The best shape of cluster for the attractive Hubbard model on the simple cubic lattice at n = 1

Spin-½ electrons move on an infinite three-dimensional lattice. The bond vectors, in the lattice basis, are (1,0,0), (0,1,0), (0,0,1). Each site has six bonds.

  H = −Σ_bonds t T_ij + Σ_sites (U/2) q_i²,

with T_ij = Σ_σ (c†_iσ c_jσ + h.c.) and q_i = n_i − 1. Here t = 1 and U = −8. There is n = 1 electron per site, and e is the ground-state energy per site.

Which of these clusters of five sites gives the highest lower bound on e? Sites are named by position, so 100 is the site at (1,0,0).
  (a) 000 001 002 011 111
  (b) 000 001 010 101 110
  (c) 001 010 011 012 021
  (d) 000 001 010 011 100

Bounds are rounded outwards (lower ones down, upper ones up), and a tiny safety margin can shift even round values. Gaps come from the printed numbers.

Averaging a ground state over the lattice's symmetries keeps its energy and gives equivalent terms equal means. So if a cluster operator h has the same total coefficient, for each type of term, as one cell of H, then e = ⟨h⟩, which is at least the lowest level λ of h over all sectors of particle number and Sᶻ. Particle–hole symmetry makes a chemical potential unnecessary. A cluster's means refer to the lowest state of h, or to a mixture if there are several. A cell has three bonds, so with the sites numbered as listed, equal weights are:
cluster | bonds | shape | weight of a bond | of a site
(a) | 12 23 24 45 | tree | 3/4 | 1/5
(b) | 12 13 24 35 | path | 3/4 | 1/5
(c) | 13 23 34 35 | star | 3/4 | 1/5
(d) | 12 13 15 24 34 | 4-ring, one dangling site | 3/5 | 1/5

Upper bounds come from trial states. Uncorrelated sites, filled at random so as to minimize just the on-site terms, have energy −4. A BCS state (on-site pair amplitudes up to 0.43) gives e ≤ −4.6698. Separate rods holding 2/3 of the bonds, in matrix-product states of bond dimension 50, give e ≤ −4.5055. A gap is the distance from a lower bound to −4.6698, relative to the energy −4 + 4.6698 = 0.6698 gained over the uncorrelated sites.

N lists the particle numbers in one optimal mixture, with uncertified probabilities.
cluster | equal weights | optimized weights | gap | N | seconds
(a) | −6.4945 | −5.9879 | 197% | 3 (0.05), 4 (0.43), 5 (0.04), 6 (0.43), 7 (0.05) | 0.2
(b) | −6.5926 | −6.3899 | 257% | 4 (0.50), 6 (0.50) | 0.1
(c) | −6.0572 | −5.6056 | 140% | 2 (0.23), 3 (0.01), 4 (0.25), 5 (0.02), 6 (0.25), 7 (0.01), 8 (0.23) | <0.1
(d) | −5.9817 | −5.7519 | 162% | 4 (0.456), 5 (0.087), 6 (0.457) | 0.1

Cluster (c) is best after optimization, while with equal weights (d) is best. More bonds do not settle it: (d) has 5, against 4 in (c). Reweighting helps (a) most, by 0.5066.

The weights of (b) round to
  h = −2.07(T_12 + T_13)/2 − 0.93(T_24 + T_35)/2 − 1.58 q_1² − 2.4(q_2² + q_3²)/2 − 0.02(q_4² + q_5²)/2.
With 0, 1, 2, … electrons the lowest levels are about −4.00, −4.40, −5.76, −5.98, −6.390, −6.373, −6.390, −5.98, −5.76, −4.40, −4.00. The proved minimum gives e ≥ −6.3899.

The weights of (d) round to
  h = −1.6(T_12 + T_13)/2 − 0.32 T_15 − 1.08(T_24 + T_34)/2 − 2.19 q_1² − 1.02(q_2² + q_3²)/2 − 0.85 q_4² + 0.06 q_5².
The levels are about −4.00, −4.47, −5.56, −5.64, −5.752, −5.752, −5.752, −5.64, −5.56, −4.47, −4.00. The proved minimum gives e ≥ −5.7521. A separate certificate, not shown, has less rounded coefficients, and its own minimum over all particle numbers gives −5.7519.

For (c), h is the sum over rows of the coefficient times the average of the operators.
operators | equal share | mean at equal shares (uncertified) | optimized coefficient, rounded
q_i², total −4:
  q_1², q_2², q_4², q_5² | 4/5 | 0.85 | 0
  q_3² | 1/5 | 0.61 | −4
The terms that leave no choice add −3(T_13 + T_23 + T_34 + T_35)/4.
The levels are about −4.00, −4.50, −5.606, −5.606, −5.606, −5.606, −5.606, −5.606, −5.606, −4.50, −4.00. The proved minimum gives e ≥ −5.6056. Equal weights let ⟨q_1²⟩ exceed ⟨q_3²⟩ by 0.24, and the optimum brings both to about 0.78.

The gap 0.9358 of (c) splits among the terms of H by the difference of their uncertified means:
term | coefficient per site | mean in the bound | in the best trial state | part of the gap
T_ij | −3 | 0.8321 | 0.4063 | 1.2774
q_i² | −4 | 0.7774 | 0.8628 | −0.3416

Two shapes can share H, each adding its own λ. Pairing (c) with (a), (b) or (d) gains nothing at this precision.

Result: −5.6056 ≤ e ≤ −4.6698, a gap of 140%. The lower bound comes from cluster (c), as worked above.

With U set to zero, the optimized bounds become (a) −3.4642, (b) −4.0001, (c) −3.0001 and (d) −3.0001, so now (c) and (d) tie for best.